An acceptor in a spherical valence band in an exchange field

The Luttinger parameters are γ₁ = 1 and γ₂ = γ₃ = 0.2. With spin-3/2 matrices J, in effective atomic units, H = 0.75p² − 0.2(p·J)² − 0.2J_z − 1/r. Enclose E, the lowest level with F_z = L_z + J_z = 3/2 and odd parity, in the 3D continuum.

Bounds are rounded outwards (lower ones down, upper ones up). Gaps and percentages come from the printed numbers.

The bands' inverse masses are 0.6 and 1.4. At p = 0 the states J_z = 3/2, 1/2, −1/2, −3/2 have energies −0.3, −0.1, 0.1 and 0.3, so the lowest edge is E₀ = −0.3. The kinetic energy is ½p·Gp for a 12×12 matrix G, whose symmetric choice has eigenvalues 0.2 (×4), 1.2 (×6) and 2 (×2). The momenta commute, so 0.4iε_abc J_c can be added to G_ab for free, which makes them 0.6 (×10) and 3 (×2).

The kinetic energy is at least 0.3p², and the sector's lowest Coulomb level has n = 2, so E ≥ −1/(2·0.6·2²) − 0.3 ≥ −0.5084. From above, the trial function r e^(−λr) with nℓ, m, spin = 2p, 0, 3/2 has ⟨H⟩ = 0.42λ² − 0.5λ − 0.3, and λ = 0.6 gives E ≤ −0.4488.

To prove E ≥ ε, show that H − ε has no negative eigenvalue. For a share t of the kinetic energy, write H − ε = [t(p² + λ²)/2 − 1/r] + W. The bracket is diagonal in the Sturmians, which are Coulomb functions with the common exponent λ and ⟨1/r⟩ = 1. Its entries are tλn − 1, with n = radial nodes + ℓ + 1, so only the first few are negative. W is a sum of squares ‖Xψ‖². Projecting each Xψ on a few Sturmians can only lower it, and leaves a finite matrix (Bazley–Fox).

Now every square is projected on n ≤ N + 1 and ℓ ≤ max ℓ + 1. The upper bound is Rayleigh–Ritz's on n ≤ N, with its own λ, and both are checked in interval arithmetic.
N | max ℓ | functions | λ | t | lower | upper | gap/binding | seconds, given λ
2 | 1 | 2 | 0.75 | 0.59 | −0.4781 | −0.455 | 0.14 | 0.1
3 | 2 | 4 | 0.75 | 0.598 | −0.4711 | −0.457 | 0.083 | 0.2
4 | 3 | 10 | 0.75 | 0.598 | −0.46999 | −0.4683 | 0.010 | 0.2
6 | 5 | 26 | 0.75 | 0.598 | −0.469652 | −0.469531 | 7.1e-4 | 0.2
8 | 6 | 46 | 0.75 | 0.598 | −0.469602 | −0.4695711 | 1.8e-4 | 0.2
11 | 7 | 92 | 0.75 | 0.598 | −0.4695856 | −0.46957925 | 3.7e-5 | 0.2
15 | 8 | 148 | 0.75 | 0.598 | −0.4695816 | −0.46958002 | 9.3e-6 | 0.3
21 | 9 | 280 | 0.75 | 0.598 | −0.46958042 | −0.469580097 | 1.9e-6 | 0.6
29 | 11 | 496 | 0.75 | 0.598 | −0.469580179 | −0.469580107 | 4.2e-7 | 2
The binding energy obeys 0.169580107 ≤ E₀ − E ≤ 0.169580179, and relative gaps use its lower end. The earlier lower bound falls short of the best upper one by 23% (heaviest mass).

At N = 11 and ε = −0.4695856, W = ½p·(G − 0.598)p + diag(0.0013981, 0.2013981, 0.4013981, 0.6013981).

Keeping only the lowest angular momenta, at N = 11 and the same λ, with t searched afresh:
max ℓ | its weight in ψ at N = 29 (uncertified) | lower | upper
1 | 0.9711 | −0.4758 | −0.457
3 | 0.0288 | −0.469612 | −0.469528
5 | 9.8e-5 | −0.4695857 | −0.4695791

The best Ritz function's moments (uncertified), with the first trial's in brackets, are ⟨1/r⟩ ≈ 0.356 (0.300), ⟨r⟩ ≈ 3.57 (4.17), ⟨p²⟩ ≈ 0.527 (0.360), ⟨J_z⟩ ≈ 1.46 (1.50) and ⟨J_z²⟩ ≈ 2.17 (2.25).

Other levels, bounded the same way:
sector | level | lower | upper | level − E ≥ | ≤
F_z = 3/2, even | 1 | −0.87291 | −0.87286 | −0.40333 | −0.40327
F_z = 1/2, even | 1 | −0.68472 | −0.68462 | −0.21514 | −0.21503
F_z = 1/2, odd | 1 | −0.43232 | −0.43230 | 0.03726 | 0.03729

Varying the coefficient of −J_z:
coefficient of −J_z | E₀ | binding at least | at most
0 | 0 | 0.19691 | 0.19692
0.1 | −0.15 | 0.17574 | 0.17575
0.2 | −0.3 | 0.16958 | 0.16959
0.4 | −0.6 | 0.16449 | 0.16450
0.8 | −1.2 | 0.16071 | 0.16072